Three strictly correlated electrons in a dot of 16 squares

In the continuous plane, the density ρ is constant on unit squares, listed with their lowest corners: A (3,0) 0.1, B (0,1) 0.1, C (2,1) 0.2, D (3,1) 0.15, E (0,2) 0.15, F (1,2) 0.25, G (2,2) 0.3, H (3,2) 0.25, J (4,2) 0.15, K (1,3) 0.25, L (2,3) 0.3, M (3,3) 0.2, P (0,4) 0.1, Q (1,4) 0.15, R (2,4) 0.2, Y (3,4) 0.15. Pairs at distance d repel with w = 1/d. V is the least mean repulsion of any plan, a joint distribution of the 3 positions with density ρ.

Bounds on V are rounded outwards (lower ones down, upper ones up). Gaps come from the printed numbers.

With ∫rρ = (7.3, 8.8) and ∫r²ρ = 51.00, the mean d² of a pair is at most (51.00 − 130.73/3) ≈ 7.42, which would need a fixed centre of mass. As w is falling and convex in d², V ≥ 1.101.

A plan on cell centres becomes a continuous one, with the same distances, when all particles slide together across their cells. This one gives V ≤ 1.302:
probability | cells | d² | repulsion, rounded
0.05 | AFL | 8, 10, 2 | 0.3536 + 0.3162 + 0.7071 = 1.3769
0.05 | AGQ | 5, 20, 5 | 0.4472 + 0.2236 + 0.4472 = 1.1180
0.05 | BHL | 10, 8, 2 | 0.3162 + 0.3536 + 0.7071 = 1.3769
0.05 | BJL | 17, 8, 5 | 0.2425 + 0.3536 + 0.4472 = 1.0433
0.2 | CKM | 5, 5, 4 | 0.4472 + 0.4472 + 0.5000 = 1.3944
0.15 | DEL | 10, 5, 5 | 0.3162 + 0.4472 + 0.4472 = 1.2106
0.2 | FHR | 4, 5, 5 | 0.5000 + 0.4472 + 0.4472 = 1.3944
0.1 | GJQ | 4, 5, 13 | 0.5000 + 0.4472 + 0.2774 = 1.2246
0.05 | GKY | 2, 5, 5 | 0.7071 + 0.4472 + 0.4472 = 1.6015
0.1 | GPY | 8, 5, 9 | 0.3536 + 0.4472 + 0.3333 = 1.1341

For a lower bound, take any plan and round each coordinate up or down at random, independently and without bias, to a mesh of spacing h. That adds a variance of h²/6 on average, so if w″ ≤ κ the repulsion rises by at most κh²/6 for each pair and axis, or κh² in all. Lowering 1/d to (3c² − d²)/(2c³) for d < c makes κ = 2/c³. Whatever the plan, each cell's weight goes equally to its corners, giving node occupations m. So for any potential u on the nodes, the rounded plan costs at least the mesh bound, Σmu + min(repulsion − Σu), minimized over all their configurations. For h = 1 and c = 2.5, with an optimal u rounded:
y = 0, x = 3, 4: m = 0.025, 0.025; u = 0.046, 0
y = 1, x = 0, 1, 2, 3, 4: m = 0.025, 0.025, 0.05, 0.1125, 0.0625; u = 0.03, 0.149, 0.243, 0.243, 0.143
y = 2, x = 0, 1, 2, 3, 4, 5: m = 0.0625, 0.125, 0.1875, 0.225, 0.1375, 0.0375; u = 0.108, 0.293, 0.443, 0.443, 0.302, 0.095
y = 3, x = 0, 1, 2, 3, 4, 5: m = 0.0375, 0.1625, 0.275, 0.2625, 0.15, 0.0375; u = 0.129, 0.352, 0.523, 0.517, 0.352, 0.129
y = 4, x = 0, 1, 2, 3, 4: m = 0.025, 0.125, 0.225, 0.2125, 0.0875; u = 0.108, 0.301, 0.442, 0.442, 0.293
y = 5, x = 0, 1, 2, 3, 4: m = 0.025, 0.0625, 0.0875, 0.0875, 0.0375; u = 0.03, 0.149, 0.242, 0.242, 0.143
Rounded down, Σmu is 1.0415 and the minimum is 0.0895, with particles at (2, 2), (3, 2) and (2, 5).

Finer meshes, with upper bounds from sliding plans across cells of side h (the best of which stands for V in gap/V), give
h | nodes | c | mesh bound | κh², rounded up | V ≥ | V ≤ | gap/V | time
1 | 29 | 2.5 | 1.131 | 0.128 | 1.003 | 1.302 | 24% | 0.03 s
1/2 | 89 | 2.2 | 1.190 | 0.047 | 1.143 | 1.254 | 8.9% | 0.2 s
1/3 | 181 | 2.1 | 1.206 | 0.024 | 1.182 | 1.246 | 5.1% | 0.8 s
1/4 | 305 | 2 | 1.217 | 0.016 | 1.201 | 1.243 | 3.4% | 3 s

Averages over the finest plan (uncertified):
one electron in | the others' centre | nearest neighbour
A, around (3.5, 0.5) | (2.2, 3.4) | 2.8
B, around (0.5, 1.5) | (2.9, 3.1) | 2.7
C, around (2.5, 1.5) | (2.4, 3.7) | 2.1
D, around (3.5, 1.5) | (2.1, 3.5) | 2.2
E, around (0.5, 2.5) | (3.0, 3.2) | 2.4
F, around (1.5, 2.5) | (3.0, 3.2) | 2.0
G, around (2.5, 2.5) | (2.5, 3.4) | 2.0
H, around (3.5, 2.5) | (1.6, 3.2) | 2.0
J, around (4.5, 2.5) | (1.9, 3.3) | 2.3
K, around (1.5, 3.5) | (3.1, 2.5) | 2.0
L, around (2.5, 3.5) | (2.1, 2.4) | 2.0
M, around (3.5, 3.5) | (2.0, 2.6) | 2.0
P, around (0.5, 4.5) | (2.9, 2.5) | 2.6
Q, around (1.5, 4.5) | (3.0, 2.4) | 2.2
R, around (2.5, 4.5) | (2.4, 2.4) | 2.1
Y, around (3.5, 4.5) | (2.2, 2.5) | 2.2